Do 3pσ and 3dσ cross in SN²²⁺?

An electron in ℝ³ has H = −½Δ − 16/r_A − 7/r_B in atomic units, with A and B fixed R apart. In ξ = (r_A+r_B)/R and η = (r_B−r_A)/R, the level 3pσ has axial angular momentum m = 0, one node in ξ and one node in η, and 3dσ has m = 0, no node in ξ and 2 nodes in η (the names are those of the united atom). Are their energies E(R) ever equal?

Bounds are rounded outwards (lower ones down, upper ones up). The column "apart by at least" and the percentage come from the printed bounds.

3pσ starts from charge 23's 3p as −529/18 − 292.6R². 2sσ and 3pσ never cross, so at large R they end at −32 (n = 2 on A) and −128/9 (n = 3 on A), 3pσ with parabolic numbers n₁ = 1, n₂ = 1. There it is about −128/9 − 7/R.
3dσ starts from charge 23's 3d as −529/18 − 41.80R². 1sσ, 2pσ and 3dσ never cross, so at large R they end at −128 (n = 1 on A), −32 (n = 2 on A) and −49/2 (n = 1 on B), 3dσ with parabolic numbers n₁ = 0, n₂ = 0. There it is about −49/2 − 16/R.
These series put 3pσ lower at small R and 3dσ lower at large R.

With E = −2p²/R², 2r_Ar_B(H−E) is the sum of X = −∂(ξ²−1)∂ + p²(ξ²−1) − 23Rξ on ξ > 1 and Y = −∂(1−η²)∂ + p²(1−η²) − 9Rη on |η| < 1. 3pσ pairs X's second eigenvalue α with Y's second β, and 3dσ the lowest with the third. As α + β grows with p and vanishes at the level, a level is above a trial energy exactly when its α + β > 0 there. On Laguerre and Legendre series, X and Y are diagonal plus a sum of squares. Dropping the squares beyond a cut gives exact floors under α and β, and zeroing the coefficients beyond it gives ceilings.
At R = 0.15 and p = 0.59, 3pσ has α ≤ −2.5 and β ≤ 2.4, so α + β ≤ −0.1; 3dσ has α ≥ −6.11 and β ≥ 6.20, so α + β ≥ 0.09. So 3pσ < −2(0.59/0.15)² < 3dσ.
At R = 0.25 and p = 1, 3pσ has α ≥ −2.72 and β ≥ 2.86, so α + β ≥ 0.14; 3dσ has α ≤ −6.7 and β ≤ 6.6, so α + β ≤ −0.1. So 3dσ < −2(1/0.25)² < 3pσ.
Hence they cross between 0.15 and 0.25. At 0.25, cuts at N Laguerre and L Legendre terms give:
N | L | 3dσ | 3pσ | apart by at least | time
3 | 4 | [−35.4, −32.9] | [−31.5, −31.2] | 1.4 | 10 ms
3 | 6 | [−33.01, −33.00] | [−31.30, −31.29] | 1.7 | 9 ms

Bisecting [0.15, 0.25], with cuts that enclose each level to 1/30 of their difference before rounding:
R | 3pσ | 3dσ | lower | N, L (each the larger of the two levels')
0.2 | [−32.05, −32.03] | [−31.52, −31.51] | 3pσ | 3, 6
0.22 | [−31.80, −31.78] | [−32.06, −32.05] | 3dσ | 3, 6
0.21 | [−31.93, −31.92] | [−31.78, −31.77] | 3pσ | 4, 6
0.215 | [−31.858, −31.857] | [−31.916, −31.913] | 3dσ | 4, 6
0.212 | [−31.899, −31.897] | [−31.833, −31.830] | 3pσ | 4, 6
0.214 | [−31.872, −31.870] | [−31.887, −31.886] | 3dσ | 4, 7
0.213 | [−31.885, −31.884] | [−31.860, −31.858] | 3pσ | 4, 6
0.2135 | [−31.8780, −31.8779] | [−31.8724, −31.8723] | 3pσ | 5, 7
A crossing lies in [0.2135, 0.214], a range of 0.23%. The product RE falls as R grows, by the virial theorem, so the energy there is between 0.214×(−31.872)/0.2135 ≥ −31.95 and 0.2135×(−31.877)/0.214 ≤ −31.80, using long cuts for 3pσ's floor at 0.214 and its ceiling at 0.2135.

There, uncertified, 3pσ has kinetic energy 29.0, ⟨ξ⟩ = 2.41 and ⟨η⟩ = −0.26 in its eigenfunctions of X and Y, and 3dσ has 37.8, 2.71 and −0.09, so the slopes differ by 8.8/0.214 ≈ 41. Both have m = 0, yet the non-crossing rule fails, because α is a further conserved quantity: about −2.64 for 3pσ and −6.43 for 3dσ.

Since RE falls, on a stretch [x, y] the difference 3pσ − 3dσ is at least (y × 3pσ's floor at y − x × 3dσ's ceiling at x)/y:
on [0.39, 0.5], (0.39×38 − 0.5×27)/0.5 ≥ 2.64;
on [0.331, 0.39], (0.331×36 − 0.39×28.6)/0.39 ≥ 1.95;
on [0.297, 0.331], (0.297×34.7 − 0.331×29.8)/0.331 ≥ 1.33;
on [0.275, 0.297], (0.275×33.8 − 0.297×30.4)/0.297 ≥ 0.896;
on [0.26, 0.275], (0.26×33.3 − 0.275×30.9)/0.275 ≥ 0.583;
on [0.25, 0.26], (0.25×33 − 0.26×31.2)/0.26 ≥ 0.530.
That excludes a crossing from 0.25 to 0.5.